Building the Kantorovich potential of three electrons on 13 sites of a triangular lattice

A finite lattice model has three electrons, at most one per site. Along two unit vectors at 60°, the sites are A (2,0), B (3,0), C (4,0), D (1,1), E (2,1), F (3,1), G (4,1), H (0,2), J (1,2), K (2,2), L (3,2), M (2,3), P (3,3):

    A B C
   D E F G
  H J K L
       M P

The gate-screened pair energy 200(1/r − 1/√(r² + 36)) is rounded to w = 167, 83, 68, 45, 37, 29, 27 at squared distances r² = 1, 3, 4, 7, 9, 12, 13. The mean occupations are ρ = A 0.2, B 0.2, C 0.6, D 0.2, E 0.2, F 0.2, G 0.2, H 0.2, J 0.2, K 0.2, L 0.2, M 0.2, P 0.2. A plan is a mixture of configurations (lists of occupied sites) with these means, and V is the least mean repulsion of any plan. No quantum state with these occupations has less.

The pair energies are
    B   C   D   E   F   G   H   J   K   L   M   P
A 167  68 167 167  83  45  68  83  68  45  37  27
B     167  83 167 167  83  45  68  83  68  45  37
C          45  83 167 167  29  45  68  83  45  45
D             167  68  37 167 167  83  45  45  29
E                 167  68  83 167 167  83  68  45
F                     167  45  83 167 167  83  68
G                          27  45  83 167  68  83
H                             167  68  37  45  27
J                                 167  68  83  45
K                                     167 167  83
L                                         167 167
M                                             167

Given any potential u on the sites, call a configuration's repulsion minus its sum of u its net energy. If c is the lowest of the 286 net energies, averaging gives V ≥ c + Σ u_i ρ_i. Start from u = 0. The lowest configuration is CHP, so V ≥ c = 29 + 45 + 27 = 101.

If every lowest configuration has at most k electrons in a set S, but ρ(S) > k, raising u on S by δ gains δ(ρ(S) − k), until a fuller configuration ties. Each step scans many sets for an S with a large gain. It lists the configurations that are lowest, then one that ties with them soonest and its present net energy.
1. S = EFGJKL has ρ = 1.2 but gets none from CHP. CJP has 1 there, at 135, so δ = 34. Now u = (0, 0, 0, 0, 34, 34, 34, 0, 34, 34, 34, 0, 0), c = 101, V ≥ 141.8.
2. S = ABCDEFKLM has ρ = 2.2 but gets 1 from CHP, CJP. CHL has 2 there, at 149 − 34 = 115, so δ = 14. Now u = (14, 14, 14, 14, 48, 48, 34, 0, 34, 48, 48, 14, 0), c = 87, V ≥ 158.6.
3. S = ABCEF has ρ = 1.4 but gets 1 from CHL, CHP, CJP. ACM has 2 there, at 150 − 14 − 14 − 14 = 108, so δ = 21. Now u = (35, 35, 35, 14, 69, 69, 34, 0, 34, 48, 48, 14, 0), c = 66, V ≥ 167.
4. S = BCFGK has ρ = 1.4 but gets 1 from ACM, CHL, CHP, CJP. AGK has 2 there, at 196 − 35 − 34 − 48 = 79, so δ = 13. Now u = (35, 48, 48, 14, 69, 82, 47, 0, 34, 61, 48, 14, 0), c = 53, V ≥ 172.2.
5. S = BDEFJK has ρ = 1.2 but gets at most 1 from ACM, AGK, CHL, CHP, CJP. BGJ has 2 there, at 196 − 48 − 47 − 34 = 67, so δ = 14. Now u = (35, 62, 48, 28, 83, 96, 47, 0, 48, 75, 48, 14, 0), c = 39, V ≥ 175.
6. S = ABCFM has ρ = 1.4 but gets 1 from AGK, BGJ, CJP. CDM has 2 there, at 135 − 48 − 28 − 14 = 45, so δ = 6. Now u = (41, 68, 54, 28, 83, 102, 47, 0, 48, 75, 48, 20, 0), c = 33, V ≥ 177.4.
7. S = CFGL has ρ = 1.2 but gets 1 from AGK, BGJ, CDM, CJP. CDL has 2 there, at 173 − 54 − 28 − 48 = 43, so δ = 10. Now u = (41, 68, 64, 28, 83, 112, 57, 0, 48, 75, 58, 20, 0), c = 23, V ≥ 179.4.
8. S = CEFGH has ρ = 1.4 but gets 1 from AGK, BGJ, CDL, CDM, CJP. CEP has 2 there, at 173 − 64 − 83 = 26, so δ = 3. Now u = (41, 68, 67, 28, 86, 115, 60, 3, 48, 75, 58, 20, 0), c = 20, V ≥ 180.6.
9. S = EFJKLM has ρ = 1.2 but gets 1 from AGK, BGJ, CDL, CDM, CEP, CHK, CJP. CEM has 2 there, at 196 − 67 − 86 − 20 = 23, so δ = 3. Now u = (41, 68, 67, 28, 89, 118, 60, 3, 51, 78, 61, 23, 0), c = 17, V ≥ 181.2.
10. S = F has ρ = 0.2 but gets none from AGK, BGJ, CDL, CDM, CEM, CEP, CHK, CJL, CJP. AFP has 1 there, at 178 − 41 − 118 = 19, so δ = 2. Now u = (41, 68, 67, 28, 89, 120, 60, 3, 51, 78, 61, 23, 0), c = 17, V ≥ 181.6.

The lowest configurations can now be mixed into ρ, and such a plan attains the bound:
probability | configuration | repulsion | sum of u
0.2 | AFP | 83 + 27 + 68 = 178 | 161
0.2 | BGJ | 83 + 68 + 45 = 196 | 179
0.2 | CDL | 45 + 83 + 45 = 173 | 156
0.2 | CEM | 83 + 45 + 68 = 196 | 179
0.2 | CHK | 29 + 68 + 68 = 165 | 148
Hence V = 0.2·178 + 0.2·196 + 0.2·173 + 0.2·196 + 0.2·165 = 181.6, which is 193.32 below the mean field, Σ_{i<j} w_ij ρ_i ρ_j = 374.92. Relative to that 193.32, the gap was 42% initially, 12% after step 2, 3.4% after step 5, 0.52% after step 8 and 0.21% after step 9.